Gap of a valence-bond solid of spins 5/2, 3/2 and 3

An infinite chain repeats the sites A, B, C, of spins 5/2, 3/2, 3. H = Σhᵢ has P(4) on AB, P(7/2) + P(9/2) on BC and P(5/2) + P(7/2) + P(9/2) + P(11/2) on CA, where P(J) projects two neighbours on total spin J. Bound the bulk gap Δ.

All bounds are rounded outwards (lower ones down, upper ones up). The percentage width comes from the printed bounds, as does the percentage after “at least”, which is rounded down.

The ground state Ω has n = 1, 2, 4 spin-½ singlets on AB, BC, CA, which caps J at 3, 5/2, 3/2, and is unique by the AKLT argument. With x = Sᵢ·Sᵢ₊₁:
AB: J = 1, 2, 3, 4 has x = −21/4, −13/4, −1/4, 15/4, so h = (4x + 21)(4x + 13)(4x + 1)/16128
BC: J = 3/2, 5/2, 7/2, 9/2 has x = −6, −7/2, 0, 9/2, so h = −(x + 6)(2x + 7)(x − 6)/252
CA: J = 1/2, 3/2, 5/2, 7/2, 9/2, 11/2 has x = −10, −17/2, −6, −5/2, 2, 15/2, so h = −(x + 10)(2x + 17)(2x³ − 17x² + 21x − 90)/25200

Upper bounds. The single mode ΣuᵢSᵢᶻΩ is orthogonal to Ω. Sᵢᶻ raises a bond's total spin J by at most 1, so the bond costs K|uᵢ − uᵢ₊₁|², with K the product of the top J's probability, the mean squared matrix element and the first penalty. Correlations are ⟨SᵢᶻSⱼᶻ⟩ = (Sᵢ+1)(Sⱼ+1)/3 times −n/(n+2) for each bond between.
bond | J: probability | squared element | K | −n/(n+2)
AB | 1: 3/10, 2: 7/18, 3: 14/45 | 3 → 4: 45/112 | 1/8 | −1/3
BC | 3/2: 3/5, 5/2: 2/5 | 5/2 → 7/2: 5/7 | 2/7 | −1/2
CA | 1/2: 5/9, 3/2: 4/9 | 3/2 → 5/2: 9/5 | 4/5 | −2/3
For uᵢ = (−1)ⁱ a cell has energy 339/70 and squared norm 355/12, so Δ ≤ 0.164. Multiplying uᵢ by 2, 4, 1 on A, B, C changes these to 1319/70 and 1483/12, so Δ ≤ 0.153. Optimizing a plane wave that alters Ω's matrix-product tensors on 1, 2, 3 sites (21, 93, 610 parameters, 2 s) gives Δ ≤ 0.153, 0.123, 0.1196 at a phase per cell of π. On 2 sites, waves with Sᶻ = 0, 1, 2 give 0.123, 0.123, 0.328.

On three sites the penalized spins of the two bonds overlap by 6j symbols. The lowest sectors of h₁ + h₂ with several states in which both bonds can be penalized:
sites | total spin | bond spins | overlaps | least nonzero level
ABC | 2 | 4 × 7/2,9/2 | [[5√3/42,√6/84]] | (E − 1)(392E² − 784E + 375) = 0, E = (28 − √34)/28
ABC | 3 | 4 × 7/2,9/2 | [[√66/21,√15/42]] | (E − 1)(196E² − 392E + 165) = 0, E = (14 − √31)/14
ABC | 4 | 4 × 7/2,9/2 | [[5√6/21,5√3/42]] | (E − 1)(196E² − 392E + 121) = 0, E = (14 − 5√3)/14
ABC | 5 | 4 × 7/2,9/2 | [[5√39/42,5√42/84]] | (E − 1)(392E² − 784E + 117) = 0, E = (28 − 5√22)/28
BCA | 1 | 7/2 × 5/2 | [[√7/7]] | 7E² − 14E + 6 = 0, E = (7 − √7)/7
BCA | 2 | 7/2,9/2 × 5/2,7/2 | [[19√15/105,4√3/21], [√30/21,√6/42]] | 490E⁴ − 1960E³ + 2611E² − 1302E + 162 = 0, E = 0.1825
BCA | 3 | 7/2,9/2 × 5/2,7/2,9/2 | [[√6/6,2/3,√110/42], [√165/21,√110/42,1/21]] | (E − 1)(E − 2)(98E² − 196E + 87) = 0, E = (14 − √22)/14
BCA | 4 | 7/2,9/2 × 5/2,7/2,9/2,11/2 | [[−5√22/42,2√33/21,13√462/462,4√77/231], [5√11/21,√66/14,√231/77,1/√1386]] | 1
BCA | 5 | 7/2,9/2 × 7/2,9/2,11/2 | [[−4√7/21,19√77/231,√(52/231)], [√26/6,√286/33,1/√66]] | 1
CAB | 1 | 5/2 × 4 | [[√7/14]] | 28E² − 56E + 27 = 0, E = (14 − √7)/14
CAB | 2 | 5/2,7/2 × 4 | [[3√5/14], [1/7]] | 1/2
CAB | 3 | 5/2,7/2,9/2 × 4 | [[3√11/14], [√66/21], [√15/42]] | (E − 1)²(98E² − 196E + 33) = 0, E = (14 − √130)/14
CAB | 4 | 5/2,7/2,9/2,11/2 × 4 | [[5√33/42], [√22/7], [5√77/154], [1/√462]] | 1
CAB | 5 | 7/2,9/2,11/2 × 4 | [[√273/21], [5√3003/462], [3√77/154]] | 1
CAB | 6 | 9/2,11/2 × 4 | [[√385/22], [3√11/22]] | 1
Over all sectors, listed or not, the nonzero levels are at least 0.1624 on ABC; 0.1824 on BCA; 0.1855 on CAB. As H² ≥ Σ(hᵢ + hᵢ₊₁)² − Σhᵢ², and h² is at most its largest weight times h, H² ≥ γH holds with γ, set by BC, equal to 0.1624 + 0.1824 − 1, which is not positive.

Lower bounds. Let εₘ be the least nonzero level of m consecutive terms with open ends. Terms more than 1 apart commute, so their products are ≥ 0, and ‖h‖ ≤ 1. Squaring the block and adding its translates, as Knabe did, then gives Δ ≥ (mεₘ − 1)/(m − 1), which no length below makes positive. More flexibly, a semidefinite program makes Σᵢⱼhᵢhⱼ/(m − |i − j|) − γΣhᵢ/m + Y⊗1 − 1⊗Y ≥ 0 on the block, where Y acts on the excited states of m − 1 terms, within each total spin. Over all translates Y cancels and only distant products are missing, so H² ≥ γH and Δ ≥ γ.
m | largest matrix | εₘ ≥ | its total spin and sites | unknowns in Y | γ | seconds
2 | 4 | 0.1624 | 5, ABC | 7 | fails (≈ −0.64) | 0.08
3 | 21 | 0.1588 | 5/2, ABCA | 113 | 0.000652 | 0.7
4 | 104 | 0.1378 | 4, ABCAB | 2411 | 0.1100 | 9
5 | 390 | 0.1416 | 1, ABCABC | – | not run | 2

What mattered at m = 3. Each version of that inequality is limited by a worst block state (uncertified), whose products at distance 0, 1, … add up to about the best γ, in units of its energy. With Y = 0 it has 1, 52, 47% of its energy on successive terms, whereas Y forces equal shares, on average over where the block starts.
version | % of its energy in the leading parts of h | products by distance | γ
Y = 0 | CA(5/2): 46, BC(7/2): 46, BC(9/2): 6, CA(7/2): 1, the rest: 1 | 1.000, −1.226, 0.042 | none
no products beyond distance 1 | AB(4): 31, BC(7/2): 29, CA(5/2): 29, CA(7/2): 6, the rest: 5 | 1.000, −1.394 | none
full | CA(5/2): 32, BC(7/2): 32, AB(4): 31, CA(7/2): 3, the rest: 2 | 1.0000, −1.0811, 0.0818 | 0.000652

So 0.1100 ≤ Δ ≤ 0.1196, a width of 8.0% of the upper bound. The bound from the best explicit u above is too high by at least 27%.